Beyond T2 with three-electron density matrices: PS₂⁺ with P–S1 at 2.7 Å, (10e, 8o)

The model geometry is linear, with these bond lengths in Å: each P–S 1.85. From there P–S1 is set to 2.7 Å, the pieces moving rigidly. H is the Coulomb Hamiltonian of 10 electrons in the 8 natural orbitals of a ¹A₁ CASSCF/cc-pVDZ solution, with 18 inner orbitals (12 a₁, 3 b₁, 3 b₂) kept full. This finite model is defined by its integrals in double precision, and its lower bounds say nothing about the continuum.

Orbitals (C2v labels; main atomic weights):
1 (a₁): mixed σ; P 3s 42%, P 3p 32%
2 (b₁), 3 (b₂): π(P–S2); S2 3p 62%, P 3p 36%
4 (b₁), 5 (b₂): S1 3pπ
6 (a₁): σ*(P–S1); S1 3p 87%, P 3s 8%
7 (b₁), 8 (b₂): π*(P–S2); P 3p 60%, S2 3p 33%

The determinant Φ with occupations |22222000⟩ lies at −1135.3751 hartree. E is H's lowest singlet eigenvalue, in millihartree (mEh) from there, and −E will be called the correlation energy. How much of the gap that the two-electron conditions leave do the four three-electron conditions close, and which of them matter?

Energy bounds are rounded outwards (lower ones down, upper ones up). The gaps and percentages that follow come from the printed numbers, except the last sentence's shares, which are rounded to add up to 100%.

⟨H⟩ is linear in the one- and two-electron density matrices (the moments), so its minimum under conditions that every state obeys is a lower bound, here certified in interval arithmetic. The minimizing moments are called the optimum. With annihilators a, occupations n = a†a and their total N, ⟨B†B⟩ ≥ 0 for any linear combination B of monomials aa (D), a†a† (Q) or a†a (G). For aaa (T1) or a†aa (T2), the three-electron terms cancel in ⟨B†B + BB†⟩ ≥ 0. The moments are spin-invariant, and obey the sum rules ⟨X(N − 10)⟩ = ⟨XS_z⟩ = 0 for X = 1 or a†a.

Full CI (326 ¹A₁ functions) gives a state Ψ with the leading weights |22222000⟩ 0.757, |22202200⟩ 0.054, |22220200⟩ 0.054, |21122011⟩ 0.022, |12212110⟩ 0.019, |12221101⟩ 0.019. Another singlet lies only about 16 mEh higher, so an optimum may resemble a mixture of states more than Ψ. Ψ proves E ≤ −97.269 and is numerically exact, so a lower bound's gap to that is its own slack. With two-electron moments alone:
conditions | E ≥ | gap | gap over −E | seconds
DQG | −126.7 | 29.431 | 30% | 0.2
DQG+T1 | −118.1 | 20.831 | 21% | 0.6
DQG+T1+T2 | −102.77 | 5.501 | 5.7% | 3.4

T1 and T2 each ask only that a sum of two squares be positive. With three-electron moments as further unknowns, each square can be held positive alone: ⟨B†B⟩ ≥ 0 for B of type aaa (D3) and a†a†a† (Q3), which add up to T1, and a†aa (E3) and a†a†a (F3), which add up to T2. The sum rules, now also with X = a†a†aa, tie the 120 electron triples to the 45 pairs. The unknowns grow from 337 to 4,431, and the new conditions are matrices of these sizes, by spatial symmetry.
operators | a₁ | a₂ | b₁ | b₂
D3, Q3, spin 1/2 | 38 | 36 | 47 | 47
D3, Q3, spin 3/2 | 12 | 18 | 13 | 13
E3, F3, spin 1/2 | 116 | 108 | 144 | 144
E3, F3, spin 3/2 | 50 | 54 | 60 | 60

Each line below adds some of them to DQG+T1+T2. An eigenvalue is the least value of a condition's mean square over B with coefficients of norm 1, and the last column has those below −10⁻⁵ of the conditions left out, at the optimum found. That optimum is uncertified. Its three-electron moments do not enter ⟨H⟩ and need not be unique, so one violated inequality can sometimes be mended at no cost, even where the whole condition cannot.
added | E ≥ | gap over −E | share of the DQG+T1+T2 gap closed | seconds | eigenvalues
D3 and Q3 | −102.70 | 5.6% | 1.3% | 158 | E3 −0.023, F3 −0.030
E3 | −102.07 | 4.9% | 13% | 157 | D3 −0.00019, Q3 −0.0093, F3 −0.026
F3 | −98.884 | 1.7% | 71% | 158 | D3 −0.0014, Q3 −0.00084, E3 −0.0048
E3 and F3 | −98.414 | 1.2% | 79% | 163 | Q3 −0.00085
all four | −98.021 | 0.77% | 86% | 193 | –

With D3 and Q3, the optimum violates F3, for example on orbitals 2 [π(P–S2)] and 6 [σ*(P–S1)]. For B = a†₂↑a†₆↑a₆↓, B†B = (1−n₂↑)(1−n₆↑)n₆↓ = n₆↓ − n₂↑n₆↓ − n₆↑n₆↓ + n₂↑n₆↑n₆↓ has the mean 0.001 in Ψ, but −0.003 in that optimum. T2 lets this pass, because the optimum's ⟨BB†⟩ is about 0.034, which makes up for it. Imposing this inequality alone gains next to nothing.

With E3, the optimum violates F3, for example on orbitals 2, 3 [π(P–S2)] and 4, 5 [S1 3pπ]. Take B₁ = a†₂↑a†₃↑a₅↑ and B₂ = a†₄↑a†₅↓a₃↓.
rounded mean of | Ψ | optimum
B₁†B₁ = (1−n₂↑)(1−n₃↑)n₅↑ = n₅↑ − n₂↑n₅↑ − n₃↑n₅↑ + n₂↑n₃↑n₅↑ | 0.0052 | 0.0055
B₂†B₂ = n₃↓(1−n₄↑)(1−n₅↓) | 0.0029 | 0.0041
B₁†B₂ = a†₅↑a₃↑a₂↑a†₄↑a†₅↓a₃↓ = −a†₄↑a†₅↑a†₅↓a₃↓a₃↑a₂↑ | 0.0002 | 0.0066
In the last column the cross term's size exceeds the Cauchy–Schwarz limit √(0.0055×0.0041) = 0.0047. For B = B₁ − B₂, ⟨B†B⟩ = 0.0055 + 0.0041 − 2×0.0066 = −0.0036, against 0.0077 in Ψ. T2 lets this pass, because the optimum's ⟨BB†⟩ is about 0.14, which makes up for it. Imposing this 2×2 block alone gains next to nothing.

The optima can be compared with Ψ. In this selection, n with no arrow counts both spins, and S is an orbital's spin.
rounded mean of | Ψ | all four | DQG+T1+T2 | DQG
n₁ | 1.934 | 1.932 | 1.927 | 1.902
n₂, n₃ | 1.925 | 1.922 | 1.911 | 1.891
n₄, n₅ | 1.846 | 1.839 | 1.812 | 1.747
n₆ | 0.292 | 0.302 | 0.305 | 0.416
n₇, n₈ | 0.117 | 0.123 | 0.161 | 0.203
a†₆↑a†₆↓a₄↓a₄↑ | −0.219 | −0.218 | −0.212 | −0.192
a†₇↑a†₇↓a₂↓a₂↑ | −0.137 | −0.137 | −0.140 | −0.162
a†₅↑a†₅↓a₄↓a₄↑ | 0.058 | 0.058 | 0.055 | 0.046
S₁·S₆ | −0.029 | −0.030 | −0.031 | −0.040
S₄·S₇ | −0.020 | −0.022 | −0.037 | −0.063

So −98.021 ≤ E ≤ −97.269. The three-electron conditions divide the gap by about 5.501/0.752 = 7.3, for 57 times the run time. What is left is the sum of the certificate's squares in Ψ. In the one found, before rounding, F3 holds 54%, E3 holds 37% and Q3 holds 9%.